A one-dimensional complex A₂B with contact forces

The real line holds two bosons A of mass 1 and charge −1 and one particle B of mass 4 and charge 1. H = Σpᵢ²/2mᵢ + Σgᵢⱼδ(xᵢ − xⱼ) over three pairs (ħ = 1), with the charges' products g(AA) = 1 and g(AB) = −1. Is A₂B stable, and where is the bottom E of its spectrum?

Decimal bounds, including those on the margin of stability, are rounded outwards (lower ones down, upper ones up). Percentages come from the printed bounds.

A pair of reduced mass μ has the cusp exp(−κ|x|), with κ = −μg: κ(AA) = −1 × 1/2 = −1/2 and κ(AB) = 1 × 4/5 = 4/5. So AB is bound at −½ × 4/5 × 1 = −2/5.

Hall–Post: the internal kinetic energy is the sum of the pairs' relative ones with weights (mᵢ + mⱼ)/6, and each weight divides that pair's energy. Dropping the AA repulsion leaves E ≥ −2 × (2/5)/(5/6) = −24/25 = −0.9600.

Barta: E is at least the least Hψ/ψ of any positive ψ. The product ψ of the three cusps cancels every δ, and decays in each gap at the rate a = Σκ of the pairs spanning it. With vᵢ = −∂ᵢ ln ψ/mᵢ, the two orderings up to reflection have
ordering | a | v | Hψ/ψ = −Σ½mv² | probability
AAB | 3/10, 8/5 | −3/10, −13/10, 2/5 | −9/200 − 169/200 − 8/25 = −121/100 | 3/11
ABA | 3/10, 3/10 | −3/10, 0, 3/10 | −9/200 − 9/200 = −9/100 | 8/11
The least value, in AAB, proves E ≥ −121/100 = −1.2100. The probabilities go as 1/Πa, halved for ABA with no separate mirror image, and averaging gives E ≤ −87/220 ≤ −0.3954.

The v need not be a gradient. Squaring ∂ᵢ + mᵢvᵢ proves E ≥ −max Σ½mv² whenever the separation speeds of two neighbours, before and after their exchange, add up to at least −2g: −2 for AA and 2 for AB. The optimum rounds to this, with v reversed and negated in mirror images.
ordering | v | Σ½mv²
AAB | 0, −0.98, 0.25 | 0.6052
ABA | −0.77, 0, 0.77 | 0.5929
In AAB, for instance, AA has 2 × (−0.98) = −1.96 and AB has 1.23 + 0.77 = 2 with ABA. Hence E ≥ −0.6052.

For an upper bound, let the rate in a gap depend freely on the two groups that it separates: a = 0.51 for A–AB and 1.4 for B–A₂.
ordering | probability | v | Σ½mv² | contacts Σga
AAB | 0.4215 | −0.51, −0.89, 0.35 | 0.7711 | 0.51 − 1.4 = −0.89
ABA | 0.5785 | −0.51, 0, 0.51 | 0.2601 | −0.51 − 0.51 = −1.02
The unrounded entries give E ≤ −0.4897, and sums of 3, 8 and 24 such functions, with identical particles told apart and then symmetrized, give −0.5129, −0.5185 and −0.5196 (0.55 s).

Against E ≤ −0.5196, relative gaps are 85% for Hall–Post, 133% for Barta and 16% for the unrounded v, whose bound is −0.6004 (3 ms). Dropping the AA repulsion lowers that to −0.809. Uncertified, the optimum's multipliers (and the trial state) give probability 0.387 (0.523) to ABA and 0.613 (0.477) to AAB, while ⟨δ⟩ is under 0.01 (0.17) for AA and 0.60 (0.60) for AB.

Thresholds are −2/5 for A + AB and 0 for B + A₂. So A₂B is stable, by at least 0.1196 and at most 0.2004, against A + AB.